Delsarte–Yudin bounds for 41 particles on a circle with the flat-topped repulsion exp(−r⁸)

N = 41 classical particles lie on the unit circle in ℝ², and r is the chord between two. The energy E sums exp(−r⁸) over all 820 pairs, and E₀ is its minimum. Particles may coincide.

Bounds are rounded outwards (lower ones down, upper ones up). Gaps and the slack on the trial come from the printed bounds, and shares of the slack are rounded so that they add up.

Write exp(−r⁸) as f(t), with t = x·y = 1 − r²/2. For a pair at the angle θ put P_k(t) = cos kθ. By the addition theorem, each structure factor S_k = 1 + (2/41) Σ_pairs P_k(t) is a sum of squares. For h = Σ c_k P_k,
E = 840.5 c₀ − 20.5 h(1) + Σ_pairs (f − h) + 20.5 Σ_(k≥1) c_k S_k,
so E₀ ≥ 840.5 c₀ − 20.5 h(1) if h ≤ f and c₁, c₂, … ≥ 0. Numerically f = 0.313 + 0.524 P₁ + 0.279 P₂ + 0.0345 P₃ − 0.0947 P₄ − 0.0909 P₅ − 0.0215 P₆ + … The negative P₄ term rules out h = f.

Linear programs find h, and interval arithmetic proves h ≤ f. The dual optimum (uncertified) gives a particle w partners at each contact point t, and its first negative S_k shows the least degree worth trying next. Up to degree 1 nothing beats h = 0 noticeably.
degree | t (w) with w ≥ 0.01 | f(t) | lower bound | next S_k ≤ −0.002 (k ≤ 41) | seconds
2 | −1 (12.9), 0.348 (23.3), 1 (3.8) | <10⁻¹², 0.055, 1 | 104.0 | S₃ = −29 | 0.05
3 | −0.808 (16.4), 0.311 (16.4), 1 (7.2) | <10⁻¹², 0.027, 1 | 156.357 | S₄ = −0.17 | 0.06
4 | −0.809 (16.4), 0.309 (16.4), 1 (7.2) | <10⁻¹², 0.026, 1 | 156.360 | – | 0.1

The best of 300 descents puts the particles on 5 sites, to within r = 0.02: 1 site holding 9 and 4 sites holding 8. Pairs of sites lie at t = −0.814 (×1), −0.810 (×2), −0.805 (×2), 0.305 (×2), 0.312 (×3). Its S_k start 0.021, 0.023, 0.027, 0.043, 41, 0.0062. Its verified energy gives 156.360 ≤ E₀ ≤ 156.737. Random positions average 256.8, so the correlation energy (the amount that the upper bound saves) is 100.1. Relative to the correlation energy, the gap is 53% at degree 2, 0.38% at 3 and 0.38% at 4.

A short certificate is exactly
h = 0.21036 + 0.4064 P₁ + 0.2801 P₂ + 0.1031 P₃,
with h ≤ f proved on 16 subintervals. It has h(1) = 0.99996 against f(1) = 1, so E₀ ≥ 156.308. Its slack on the trial is 0.429. From unrounded values, the S_k supply 83.7% of that, including S₁ (39.9%), S₂ (30.3%) and S₃ (13.5%). The table shares out the rest, assigning the trial's pairs to the nearest local minimum of f − h.
t | P₁, P₂, P₃ | f | h | pairs | share of slack
−0.809 | −0.809, 0.309, 0.309 | <10⁻¹² | −0.00001 | 336 | 1.1%
0.311 | 0.311, −0.807, −0.813 | 0.02717 | 0.02705 | 336 | 13.8%
1 | 1, 1, 1 | 1.00000 | 0.99996 | 148 | 1.4%

The same h gives E₀ ≥ 0.10518N² − 0.49998N for every N.
N | lower | trial's sites × occupancy | upper
39 | 140.479 | 4×8 + 1×7 | 140.900
40 | 148.2888 | 5×8 | 148.3384
41 | 156.308 | 1×9 + 4×8 | 156.737
42 | 164.53 | 3×9 + 1×8 + 1×7 | 166.08
43 | 172.978 | 3×9 + 2×8 | 173.594

Must particles come close? If all pairs have r ≥ r₀, h ≤ f is only needed there, and degree 41 gives E ≥ 156.842 for r₀ = 0.02. That exceeds the upper bound, so every ground state has a pair with r < 0.02.